Which importance score picks the best cubic operators

Example 1: ethenethiol, in 3-21G

Ethenethiol (C₂H₄S, SMILES C=CS, with its heavy atoms numbered from the left). Its nuclei are fixed at these points, in Å:
C1 0.272 −1.646 0
C2 −0.51 −0.58 0
S 0.03 1.087 0
H4 1.346 −1.57 0
H5 −0.145 −2.637 0
H6 −1.587 −0.642 0
H7 1.336 0.82 0
We keep 18 electrons in 32 localized RHF/3-21G orbitals, and freeze 14 core electrons. Filled in Hartree–Fock: 1 = σ(C1–C2), 2 = πz(C1–C2), 3 = σ(C1–H4), 4 = σ(C1–H5), 5 = σ(C2–S), 6 = σ(C2–H6), 7 = sp(S), 8 = pz(S), 9 = σ(S–H7). Empty: 10 = σ*(C1–C2), 11 = πz*(C1–C2), 12 = σ*(C1–H4), 13 = σ*(C1–H5), 14 = σ*(C2–S), 15 = σ*(C2–H6), 16 = σ*(S–H7). Outer (empty, and beyond the valence shells): 17–20 = s, px, py, pz on C1; 21–24 = s, px, py, pz on C2; 25–28 = s, px, py, pz on S; 29 = s on H4; 30 = s on H5; 31 = s on H6; 32 = s on H7.

H is the Hamiltonian in these orbitals, defined by its integrals rounded to doubles, and E₀ is its lowest singlet energy, in this finite basis and not the continuum. Energies are in millihartree, measured from the Hartree–Fock energy, rounded to −473.15080 hartree. Hartree–Fock means the solution that our iterations reach, which need not be the lowest. Bounds are proved, rounding errors included, and other numbers are only computed. The bounds are rounded outwards, and the windows between them come from the printed numbers. A solve can stop short of its optimum, usually by under 0.1 millihartree, so two solves of the same program can differ slightly.

A lower bound L comes from a semidefinite program that writes H − L as a sum of squares, plus terms that vanish at this electron number and spin. The P, Q and G conditions supply the squares O†O in which O is a sum of terms a_p a_q (P), of terms a†_p a†_q (Q), or of terms a†_p a_q and a constant (G). The T2′ condition supplies (C + u)†(C + u) + (C + v)(C + v)†, whose three-body parts cancel. Here C is a sum of cubic terms a†_p a_q a_r, and u and v are sums of single annihilators. We use the doublet part of T2′, in which C has spin ½ and is a sum of terms E_pq a_r, where E_pq = a†_p↑ a_q↑ + a†_p↓ a_q↓. The dual program minimizes the energy over one- and two-electron density matrices that give the vanishing terms a zero mean and no allowed square a negative one. No real state need have these relaxed density matrices. A square's mean is a quadratic form in its coefficients, so each condition says that this form's matrix has no negative eigenvalue. To write it, we normal-order the terms with respect to Hartree–Fock, and count distinct products of spin-orbital operators as orthonormal.

An upper bound comes from a trial state, for which we try two or more choices of orbitals and starting point, suggested by a rough solve with T2′, and keep the most promising. Apart from the bound, we compute the state's second-order perturbation correction, from a random sample of its terms if there are too many to sum.

A selected-CI trial state of about 2 million determinants in localized orbitals gives E₀ ≤ −274.0, and second-order perturbation theory would lower its energy by 2.4. P, Q and G give E₀ ≥ −366.0, so the window between the bounds is 92.0 wide.

The whole T2′ matrix has rows for 32³ = 32768 index triples pqr. It gives E₀ ≥ −279.0, a window of 5.0. We now start from no triples, and add them in batches. In each round every score below proposes the remaining triples that it ranks highest, we solve with each proposal, and we keep the one that gains most. The batches' sizes are drawn at random, first as 2% to 4% of all triples and then as 45% to 90% of those that we have, and rounded to one figure. We stop once we have 97% of the whole matrix's gain, or when the next batch, before rounding, would take us past 70% of its triples. The triples pqr and prq go together, with the larger of their scores. We work out the scores with energies in hartree, and add 10⁻⁷ d_p d_q d_r to break ties. Here d_p is how far the trial state's occupation of p lies from Hartree–Fock's, and Γ_ps,qr = Σ_στ ⟨a†_pσ a†_sτ a_rτ a_qσ⟩ is the two-electron density matrix.
- occupied annihilators: how many of q and r are occupied in Hartree–Fock.
- amplitudes: the sum over s of the squared first-order amplitude (pq|sr)/(|f_p − f_q| + |f_s − f_r|), with f the diagonal of the spin-averaged Fock matrix, when q and r are occupied and p and s empty or the reverse.
- trial Γ: the sum of Γ_ps,qr² over s in the trial state, for p and s different from q and r.
- eigenvectors: the squared coefficient of the triple in the ten lowest eigenvectors of the whole T2′ matrix at the present relaxed density matrices, each weighted by the size of its eigenvalue, and averaged over pqr and prq.
- weighted eigenvectors: the triple's diagonal element in the whole T2′ matrix at the present relaxed density matrices, times its squared coefficient in the ten lowest eigenvectors, each weighted by the size of its eigenvalue, and averaged over pqr and prq.
- random: a random number.

In order of the orbitals, d = 0.024, 0.090, 0.028, 0.028, 0.034, 0.028, 0.020, 0.021, 0.030, 0.021, 0.088, 0.021, 0.021, 0.035, 0.021, 0.031, 0.002, 0.003, 0.003, 0.005, 0.002, 0.004, 0.003, 0.005, 0.007, 0.004, 0.005, 0.010, 0.003, 0.003, 0.003, 0.002.

Before trying a change, we find the lowest and the fifth-lowest eigenvalue of the enlarged T2′ matrix at the present relaxed density matrices, in thousandths. A negative eigenvalue is a violation, and any above −0.05 is shown as 0. For each proposal we also give its two highest triples, and its commonest patterns. A pattern such as e†ff says that p is an empty valence orbital and q and r are filled, and o is outer.

Round 1, with a batch of at most 800 triples.
score | highest triples | patterns | lowest eigenvalue | fifth
occupied annihilators | (2,2,2) (11,2,2) | f†ff 56%, e†ff 40% | −14.0 | −1.7
amplitudes | (11,2,2) (2,11,11) | f†eo 25%, e†ff 22%, o†ff 21% | −13.3 | −8.8
trial Γ | (2,11,11) (11,2,2) | f†eo 25%, e†ff 22%, o†ff 21% | −12.7 | −7.3
eigenvectors | (11,11,2) (2,11,11) | f†ff 31%, f†fe 23%, e†fe 22% | −17.6 | −11.4
weighted eigenvectors | (2,11,11) (11,2,2) | f†ee 27%, e†ff 25%, f†eo 13% | −21.7 | −14.5
random | (25,19,8) (13,5,2) | o†oo 13%, o†fo 13% | 0 | 0
Gains (here and below, from the unrounded bounds), largest first: weighted eigenvectors 18.9, amplitudes 15.1, trial Γ 13.1, eigenvectors 9.2, occupied annihilators 1.5, random 0.00.
The best proposal makes 800 triples and gives E₀ ≥ −347.1, a window of 73.1.

Round 2, with a batch of at most 400 triples.
score | highest triples | patterns | lowest eigenvalue | fifth
occupied annihilators | (5,2,2) (16,2,2) | f†ff 66%, e†ff 29% | −4.6 | −2.7
amplitudes | (30,4,4) (29,3,3) | o†ff 38%, f†eo 36%, f†oo 18% | −6.1 | −3.2
trial Γ | (25,8,7) (8,28,25) | o†ff 36%, f†eo 32%, e†ff 12% | −6.3 | −3.0
eigenvectors | (9,16,9) (16,16,16) | f†ff 36%, f†fe 30%, e†fe 18% | −9.8 | −6.1
weighted eigenvectors | (8,28,16) (9,16,9) | f†eo 32%, f†ff 17%, f†ee 12% | −13.8 | −6.0
random | (19,19,13) (30,32,3) | o†eo 16%, o†fo 15%, o†oo 11% | −0.9 | −0.6
Gains, largest first: weighted eigenvectors 13.6, amplitudes 12.9, trial Γ 12.6, eigenvectors 6.2, occupied annihilators 2.5, random 0.84.
The best proposal makes 1200 triples and gives E₀ ≥ −333.5, a window of 59.5.

Round 3, with a batch of at most 700 triples.
score | highest triples | patterns | lowest eigenvalue | fifth
occupied annihilators | (5,2,2) (16,2,2) | f†ff 64%, e†ff 31% | −2.9 | −1.8
amplitudes | (31,6,6) (20,2,2) | o†ff 33%, f†eo 33%, f†oo 18% | −4.2 | −2.9
trial Γ | (25,8,7) (20,4,2) | o†ff 30%, f†eo 27%, e†ff 16% | −4.2 | −3.3
eigenvectors | (15,15,10) (2,14,5) | f†fe 31%, e†fe 25%, f†ff 20% | −6.1 | −4.4
weighted eigenvectors | (8,26,26) (8,27,27) | f†eo 35%, f†oo 15% | −6.1 | −4.8
random | (32,22,15) (21,7,3) | o†fo 15%, o†eo 11%, o†oo 11% | −1.3 | −0.7
Gains, largest first: trial Γ 14.7, amplitudes 14.6, weighted eigenvectors 13.4, eigenvectors 7.7, occupied annihilators 3.5, random 2.0.
The best proposal makes 1899 triples and gives E₀ ≥ −318.8, a window of 44.8.

Round 4, with a batch of at most 2000 triples.
score | highest triples | patterns | lowest eigenvalue | fifth
occupied annihilators | (5,2,2) (16,2,2) | o†ff 50%, f†ff 29%, e†ff 12% | −5.5 | −3.5
amplitudes | (4,17,17) (3,17,17) | f†eo 38%, o†ff 26%, f†oo 24% | −3.9 | −2.9
trial Γ | (28,8,4) (23,8,5) | f†eo 28%, o†ff 19%, f†oo 16% | −4.0 | −3.3
eigenvectors | (15,15,10) (2,14,5) | f†fe 20%, f†ff 16%, e†fe 15% | −7.2 | −6.2
weighted eigenvectors | (8,26,26) (3,2,2) | f†eo 23%, f†oo 16%, f†fe 12% | −7.8 | −6.9
random | (2,11,7) (11,30,6) | o†fo 15%, o†oo 12%, o†eo 12% | −1.7 | −1.5
Gains, largest first: weighted eigenvectors 16.8, trial Γ 15.0, eigenvectors 14.5, amplitudes 11.4, occupied annihilators 11.2, random 4.3.
The best proposal makes 3899 triples and gives E₀ ≥ −302.0, a window of 28.0.

Round 5, with a batch of at most 2000 triples.
score | highest triples | patterns | lowest eigenvalue | fifth
occupied annihilators | (16,2,2) (9,2,2) | o†ff 45%, f†ff 16%, f†fe 15% | −1.9 | −1.2
amplitudes | (20,8,2) (24,1,1) | f†eo 32%, o†ff 30%, f†oo 28% | −0.9 | −0.8
trial Γ | (23,8,5) (25,9,8) | o†ff 22%, f†eo 20%, f†oo 14% | −1.5 | −1.2
eigenvectors | (2,16,9) (8,16,9) | o†fo 26%, e†fo 18% | −2.9 | −2.3
weighted eigenvectors | (2,16,9) (28,16,16) | f†oo 14%, f†eo 13% | −2.9 | −2.4
random | (30,27,11) (10,29,12) | o†oo 14%, o†fo 14%, o†eo 14% | −1.0 | −0.6
Gains, largest first: eigenvectors 10.0, weighted eigenvectors 9.8, trial Γ 8.0, occupied annihilators 4.8, amplitudes 4.7, random 2.5.
The best proposal makes 5898 triples and gives E₀ ≥ −291.9, a window of 17.9.

Round 6, with a batch of at most 4000 triples.
score | highest triples | patterns | lowest eigenvalue | fifth
occupied annihilators | (16,2,2) (16,5,2) | o†ff 22%, f†fe 17%, f†fo 14% | −1.5 | −1.0
amplitudes | (20,8,2) (24,1,1) | f†oo 43%, f†eo 28%, o†ff 22% | −1.1 | −0.8
trial Γ | (23,8,5) (25,9,8) | f†oo 21%, f†eo 19%, o†ff 17% | −1.3 | −1.0
eigenvectors | (28,28,20) (17,17,1) | o†fo 24%, e†fo 15%, o†eo 12% | −1.5 | −1.3
weighted eigenvectors | (31,11,11) (29,11,11) | f†oo 18%, f†eo 15%, f†fo 11% | −1.8 | −1.6
random | (2,21,6) (31,32,5) | o†fo 14%, o†oo 14%, o†eo 12% | −0.6 | −0.5
Gains, largest first: trial Γ 8.1, weighted eigenvectors 7.9, occupied annihilators 6.0, eigenvectors 5.8, amplitudes 4.8, random 3.0.
The best proposal makes 9898 triples and gives E₀ ≥ −283.8, a window of 9.8.

Round 7, with a batch of at most 8000 triples.
score | highest triples | patterns | lowest eigenvalue | fifth
occupied annihilators | (16,2,2) (2,9,5) | f†fo 25%, o†fo 21%, o†fe 19% | −1.4 | −0.9
amplitudes | (2,30,13) (2,31,15) | f†fo 18%, o†fe 14%, e†fo 13% | −1.1 | −0.8
trial Γ | (22,12,6) (1,29,24) | o†fo 16%, f†fo 14%, e†fo 12% | −1.2 | −0.9
eigenvectors | (17,17,1) (17,20,2) | o†fo 26%, o†eo 19%, o†oo 14% | −1.6 | −1.2
weighted eigenvectors | (31,11,11) (29,11,11) | o†fo 15%, f†fo 12%, o†fe 10% | −1.6 | −1.3
random | (21,19,3) (31,21,12) | o†oo 17%, o†fo 17%, o†eo 15% | −0.7 | −0.7
Gains, largest first: weighted eigenvectors 4.1, eigenvectors 3.8, trial Γ 3.2, occupied annihilators 2.8, amplitudes 2.4, random 2.4.
The best proposal makes 17897 triples and gives E₀ ≥ −279.8, a window of 5.8.

So 55% of the triples gain 86.2 of the possible 87.0, or 99%.

Example 2: the molecule C₂H₈SSi (SMILES CCS[SiH3]) with its C1–H7 bond stretched to 1.75 Å, in the valence orbitals of 6-31G

The definitions and methods carry over from above, with every symbol now referring to this example.

The molecule C₂H₈SSi (SMILES CCS[SiH3], with its heavy atoms numbered from the left), with its C1–H7 bond stretched from 1.09 to 1.75 Å. Its nuclei are fixed at these points, in Å:
C1 −0.284 −0.886 −1.94
C2 0.533 0.267 −1.394
S −0.214 1.02 0.099
Si 0.064 −0.514 1.564
H5 0.148 −1.233 −2.877
H6 −1.308 −0.569 −2.124
H7 −0.308 −2.221 −0.808
H8 1.545 −0.044 −1.138
H9 0.584 1.082 −2.116
H10 −0.118 0.179 2.826
H11 −0.918 −1.577 1.372
H12 1.414 −1.037 1.379
We keep 26 electrons in 24 localized RHF/6-31G valence orbitals, freeze 24 core electrons and leave out everything beyond the span of the intrinsic atomic orbitals (built on a minimal ANO-RCC basis). Filled in Hartree–Fock: 1 = σ(C1–C2), 2 = σ(C1–H5), 3 = σ(C1–H6), 4 = σ(C1–H7), 5 = σ(C2–S), 6 = σ(C2–H8), 7 = σ(C2–H9), 8 = sp(S), 9 = p(S), 10 = σ(S–Si), 11 = σ(Si–H10), 12 = σ(Si–H11), 13 = σ(Si–H12). Empty: 14 = σ*(C1–C2), 15 = σ*(C1–H5), 16 = σ*(C1–H6), 17 = σ*(C1–H7), 18 = σ*(C2–S), 19 = σ*(C2–H8), 20 = σ*(C2–H9), 21 = σ*(S–Si), 22 = σ*(Si–H10), 23 = σ*(Si–H11), 24 = σ*(Si–H12).

Energies are in millihartree, measured from the Hartree–Fock energy, rounded to −766.60742 hartree.

A selected-CI trial state of about 2 million determinants in localized orbitals gives E₀ ≤ −237.7, and second-order perturbation theory would lower its energy by 0.50. P, Q and G give E₀ ≥ −322.8, so the window between the bounds is 85.1 wide.

The whole T2′ matrix has rows for 24³ = 13824 index triples pqr. It gives E₀ ≥ −240.2, a window of 2.5. We now start from no triples, and add them in batches.
- least change: the least of d_p, d_q and d_r.
- occupied indices: how many of p, q and r are occupied in Hartree–Fock.
- exchange: the exchange integral (pq|qp) times d_r.
- discrepancy: the sum over s of the squared difference between the present relaxed Γ_ps,qr and the trial state's.

In order of the orbitals, d = 0.026, 0.024, 0.023, 0.104, 0.032, 0.024, 0.024, 0.008, 0.004, 0.020, 0.024, 0.024, 0.024, 0.027, 0.023, 0.023, 0.104, 0.037, 0.023, 0.024, 0.024, 0.025, 0.026, 0.025.

A pattern such as e†ff says that p is an empty valence orbital and q and r are filled.

Round 1, with a batch of at most 500 triples.
score | highest triples | patterns | lowest eigenvalue | fifth
least change | (17,17,17) (4,17,17) | e†fe 29%, e†ee 24%, f†fe 18% | −6.7 | −4.8
occupied indices | (4,4,4) (4,5,4) | f†ff 100% | −3.0 | −1.3
occupied annihilators | (17,4,4) (4,4,4) | f†ff 50%, e†ff 50% | −2.0 | −0.4
exchange | (3,17,3) (1,17,1) | f†fe 32%, f†ff 25%, e†fe 20% | −10.8 | −4.0
discrepancy | (17,7,6) (21,12,11) | e†ff 35%, f†ee 27%, f†ff 24% | −12.7 | −7.6
eigenvectors | (17,4,4) (4,17,17) | e†ee 31%, f†ff 20%, e†fe 20% | −18.7 | −12.4
weighted eigenvectors | (17,4,4) (4,17,17) | e†ff 49%, f†ee 42% | −19.0 | −13.8
Gains (here and below, from the unrounded bounds), largest first: weighted eigenvectors 27.3, eigenvectors 14.5, discrepancy 5.9, exchange 3.4, least change 0.88, occupied indices 0.00, occupied annihilators 0.00.
The best proposal makes 499 triples and gives E₀ ≥ −295.6, a window of 57.9.

Round 2, with a batch of at most 400 triples.
score | highest triples | patterns | lowest eigenvalue | fifth
least change | (17,18,17) (18,17,17) | e†fe 32%, e†ee 26%, f†fe 20% | −11.5 | −7.4
occupied indices | (4,5,4) (5,4,4) | f†ff 100% | −8.1 | −3.8
occupied annihilators | (18,4,4) (4,5,4) | f†ff 53%, e†ff 47% | −5.5 | −3.2
exchange | (3,17,3) (1,17,1) | f†fe 36%, f†ff 30%, e†ee 19% | −13.8 | −9.7
discrepancy | (4,9,4) (8,9,8) | f†ff 32%, e†ff 29%, f†fe 25% | −12.4 | −7.6
eigenvectors | (24,24,24) (23,23,23) | e†ee 42%, f†ff 20%, e†fe 20% | −16.0 | −12.9
weighted eigenvectors | (23,12,9) (9,23,23) | e†ff 52%, f†ee 30% | −16.2 | −9.7
Gains, largest first: weighted eigenvectors 17.0, eigenvectors 15.6, exchange 11.5, discrepancy 9.8, least change 3.4, occupied indices 2.2, occupied annihilators 1.9.
The best proposal makes 898 triples and gives E₀ ≥ −278.6, a window of 40.9.

Round 3, with a batch of at most 500 triples.
score | highest triples | patterns | lowest eigenvalue | fifth
least change | (18,17,17) (17,18,4) | e†fe 35%, e†ee 26%, f†fe 18% | −9.1 | −5.7
occupied indices | (5,4,4) (1,4,4) | f†ff 100% | −4.5 | −3.2
occupied annihilators | (18,4,4) (5,4,4) | f†ff 58%, e†ff 42% | −4.9 | −2.9
exchange | (3,17,3) (1,17,1) | f†fe 32%, f†ff 26%, e†fe 23% | −15.6 | −12.4
discrepancy | (18,4,3) (4,9,4) | f†ff 30%, e†ff 27%, f†fe 20% | −8.6 | −6.9
eigenvectors | (15,15,2) (16,16,16) | e†ee 31%, e†fe 26%, f†ff 23% | −19.1 | −15.8
weighted eigenvectors | (14,17,2) (16,17,2) | e†ff 35%, f†ee 21%, e†ee 17% | −16.6 | −13.6
Gains, largest first: weighted eigenvectors 13.9, eigenvectors 13.1, exchange 11.3, discrepancy 6.6, least change 3.0, occupied annihilators 2.2, occupied indices 2.0.
The best proposal makes 1397 triples and gives E₀ ≥ −264.6, a window of 26.9.

Round 4, with a batch of at most 1000 triples.
score | highest triples | patterns | lowest eigenvalue | fifth
least change | (18,17,17) (17,18,4) | e†fe 31%, f†fe 25%, e†ee 17% | −4.7 | −3.4
occupied indices | (5,4,4) (1,4,4) | f†ff 100% | −7.2 | −3.5
occupied annihilators | (18,4,4) (5,4,4) | f†ff 59%, e†ff 41% | −3.7 | −2.9
exchange | (3,17,3) (1,17,1) | f†fe 31%, e†fe 29%, f†ff 24% | −12.6 | −10.9
discrepancy | (5,9,5) (4,9,4) | e†ff 28%, f†ff 24%, f†ee 22% | −11.9 | −8.7
eigenvectors | (16,16,15) (19,20,19) | e†fe 32%, f†fe 28%, e†ee 21% | −14.7 | −12.6
weighted eigenvectors | (19,20,19) (23,23,20) | e†fe 22%, e†ff 21%, e†ee 15% | −14.4 | −12.3
Gains, largest first: weighted eigenvectors 10.4, eigenvectors 9.6, exchange 9.5, discrepancy 8.2, least change 3.4, occupied annihilators 3.1, occupied indices 2.7.
The best proposal makes 2397 triples and gives E₀ ≥ −254.3, a window of 16.6.

Round 5, with a batch of at most 2000 triples.
score | highest triples | patterns | lowest eigenvalue | fifth
least change | (18,17,17) (17,18,4) | e†fe 30%, f†fe 28%, e†ee 13% | −4.5 | −3.4
occupied indices | (5,4,4) (1,4,4) | f†ff 100% | −2.5 | −2.0
occupied annihilators | (5,4,4) (1,4,4) | f†ff 61%, e†ff 39% | −2.4 | −1.7
exchange | (6,17,6) (6,6,4) | f†fe 36%, e†fe 29%, f†ff 18% | −4.5 | −3.7
discrepancy | (5,9,5) (10,10,9) | e†ff 35%, f†ee 30%, f†fe 22% | −3.3 | −2.8
eigenvectors | (23,24,23) (3,3,1) | f†fe 38%, e†fe 29%, f†ff 22% | −6.0 | −5.3
weighted eigenvectors | (17,22,4) (23,24,23) | e†fe 25%, f†fe 24%, f†ff 16% | −6.0 | −5.4
Gains, largest first: weighted eigenvectors 10.4, eigenvectors 9.2, exchange 8.5, discrepancy 5.9, least change 4.9, occupied indices 3.3, occupied annihilators 3.2.
The best proposal makes 4397 triples and gives E₀ ≥ −243.9, a window of 6.2.

Round 6, with a batch of at most 3000 triples.
score | highest triples | patterns | lowest eigenvalue | fifth
least change | (4,5,5) (4,14,5) | f†fe 33%, e†fe 26%, f†ff 17% | −1.4 | −1.1
occupied indices | (6,4,4) (10,4,4) | f†ff 56%, f†fe 37% | −1.3 | −1.1
occupied annihilators | (6,4,4) (10,4,4) | f†ff 56%, e†ff 25% | −1.5 | −1.3
exchange | (8,17,8) (9,17,9) | f†fe 32%, e†fe 31%, f†ff 13% | −1.7 | −1.5
discrepancy | (4,18,16) (16,12,4) | f†ee 26%, f†fe 25%, e†ff 25% | −1.7 | −1.5
eigenvectors | (4,16,3) (4,15,2) | f†fe 38%, e†fe 28%, f†ff 22% | −2.7 | −1.9
weighted eigenvectors | (4,16,3) (4,15,2) | e†fe 28%, f†fe 26%, f†ff 17% | −2.7 | −2.0
Gains, largest first: weighted eigenvectors 2.6, discrepancy 2.6, exchange 2.4, eigenvectors 1.9, occupied annihilators 1.8, least change 1.4, occupied indices 1.4.
The best proposal makes 7397 triples and gives E₀ ≥ −241.2, a window of 3.5.

So 54% of the triples gain 81.6 of the possible 82.6, or 99%.